A donor with 37 nuclei, in a field

An electron spin 1/2 has H = 300 Sᶻ + Σ A S·I (model values, MHz) with 1 × ²⁰⁹Bi (I = 9/2, A = 40), 12 × ²⁹Si (I = 1/2, A = 10) and 24 × ²⁹Si (I = 1/2, A = 8). Bound the lowest energy E at M = Sᶻ + Σ Iᶻ = −16, 0 and 7.

Bounds are rounded outwards (lower ones down, upper ones up), and the pieces' minima and the coefficients in Hψ/ψ are rounded down. Gains and percentages come from the printed bounds.

A star of bonds has no sign problem, so by Perron–Frobenius each group's total spin K is maximal in the lowest state, K = (9/2, 6, 12). Give each a piece A S·K + βSᶻ − μm, with m = Sᶻ + Kᶻ. These sum to H − μM if Σβ = 300 + 2μ, and then E ≥ μM + the sum of their minima. Their lower Breit–Rabi levels are −A/4 − μm − ½√(A²(K+½)² + 2Aβm + β²), or AK/2 ± β/2 − μm in the stretched states m = ±(K+½). With μ = 0, β = (216, 53, 31) gives E ≥ −207.343 − 59.210 − 66.547 = −333.1 at every M.

Barta's bound is E ≥ min Hψ/ψ for any ψ > 0, with the off-diagonal elements made negative. View a group as 2K qubits with n up, and take ψ = Π zⁿ. To the diagonal energy, flip-flops add −Σ|A|z(2K − n)/2 with the electron up, and −Σ|A|n/(2z) with it down.

M = −16. The basis state Sᶻ = −1/2, Kᶻ = (5/2, −6, −12) gives E ≤ −(300 + 40×5/2 − 10×6 − 8×12)/2 = −122. With μ = −8.5 the minima are:
  A = 40, β = 98, at m = 0: −10 − ½√(200² + 98²) ≥ −121.360
  A = 10, β = 73, at m = −11/2: −2.5 − 46.75 − ½√(65² − 8030 + 73²) ≥ −68.770
  A = 8, β = 112, at m = −21/2: −2 − 89.25 − ½√(100² − 18816 + 112²) ≥ −121.779
So E ≥ −121.360 − 68.770 − 121.779 + 136 = −175.909. With z = (1.24, 0.16, 0.124), Hψ/ψ is at least:
  electron up, Σn = 6: −262.704 + 44.8n₁ + 5.8n₂ + 4.496n₃, least at (0, 0, 6): −235.728
  electron down, Σn = 7: 18 − 36.13n₁ − 36.25n₂ − 36.259n₃, least at (0, 0, 7): −235.813
So E ≥ −235.813 by Barta. Diagonalizing 64 states certifies [−166.079, −166.078], with ⟨Kᶻ⟩ ≈ (0.79, −5.32, −11.18).

M = 0. The basis state Sᶻ = −1/2, Kᶻ = (9/2, 6, −10) gives E ≤ −(300 + 40×9/2 + 10×6 − 8×10)/2 = −230. With μ = −4 the minima are:
  A = 40, β = 47, at m = 3: −10 + 12 − ½√(200² + 11280 + 47²) ≥ −113.639
  A = 10, β = 87, at m = 1/2: −2.5 + 2 − ½√(65² + 870 + 87²) ≥ −56.768
  A = 8, β = 158, at m = −7/2: −2 − 14 − ½√(100² − 8848 + 158²) ≥ −96.803
So E ≥ −113.639 − 56.768 − 96.803 = −267.21. With z = (1.77, 1.77, 1.77), Hψ/ψ is at least:
  electron up, Σn = 22: −612.72 + 55.4n₁ + 13.85n₂ + 11.08n₃, least at (0, 0, 22): −368.96
  electron down, Σn = 23: 18 − 31.3n₁ − 7.825n₂ − 6.26n₃, least at (9, 12, 2): −370.12
So E ≥ −370.12 by Barta. Diagonalizing 260 states certifies [−255.33, −255.32], with ⟨Kᶻ⟩ ≈ (3.45, 0.47, −3.51).

M = 7. The basis state Sᶻ = −1/2, Kᶻ = (9/2, 6, −3) gives E ≤ −(300 + 40×9/2 + 10×6 − 8×3)/2 = −258. With μ = −3.4 the minima are:
  A = 40, β = 46, at m = 4: −10 + 13.6 − ½√(200² + 14720 + 46²) ≥ −115.602
  A = 10, β = 80, at m = 5/2: −2.5 + 8.5 − ½√(65² + 4000 + 80²) ≥ −54.467
  A = 8, β = 167.2, at m = 1/2: −2 + 1.7 − ½√(100² + 1337.6 + 167.2²) ≥ −99.413
So E ≥ −115.602 − 54.467 − 99.413 − 23.8 = −293.282. With z = (2, 3.2, 4.2), Hψ/ψ is at least:
  electron up, Σn = 29: −973.2 + 60n₁ + 21n₂ + 20.8n₃, least at (0, 5, 24): −369
  electron down, Σn = 30: 18 − 30n₁ − 6.563n₂ − 4.953n₃, least at (9, 12, 9): −375.333
So E ≥ −375.333 by Barta. Diagonalizing 224 states certifies [−280.45, −280.44], with ⟨Kᶻ⟩ ≈ (3.83, 2.59, 1.01).

Each bound's distance from the upper end of E's enclosure, relative to that end's gain below the basis state. The last two bounds optimize a log ψ that is quadratic in the n's:
M | gain | pieces | Barta | quadratic, lower | quadratic, upper
−16 | 44.078 | 22% | 158% | −167.07 (2.3%) | −166.058 (0.045%)
0 | 25.32 | 47% | 453% | −263.04 (30%) | −255.18 (0.55%)
7 | 22.44 | 57% | 423% | −287.68 (32%) | −280.31 (0.58%)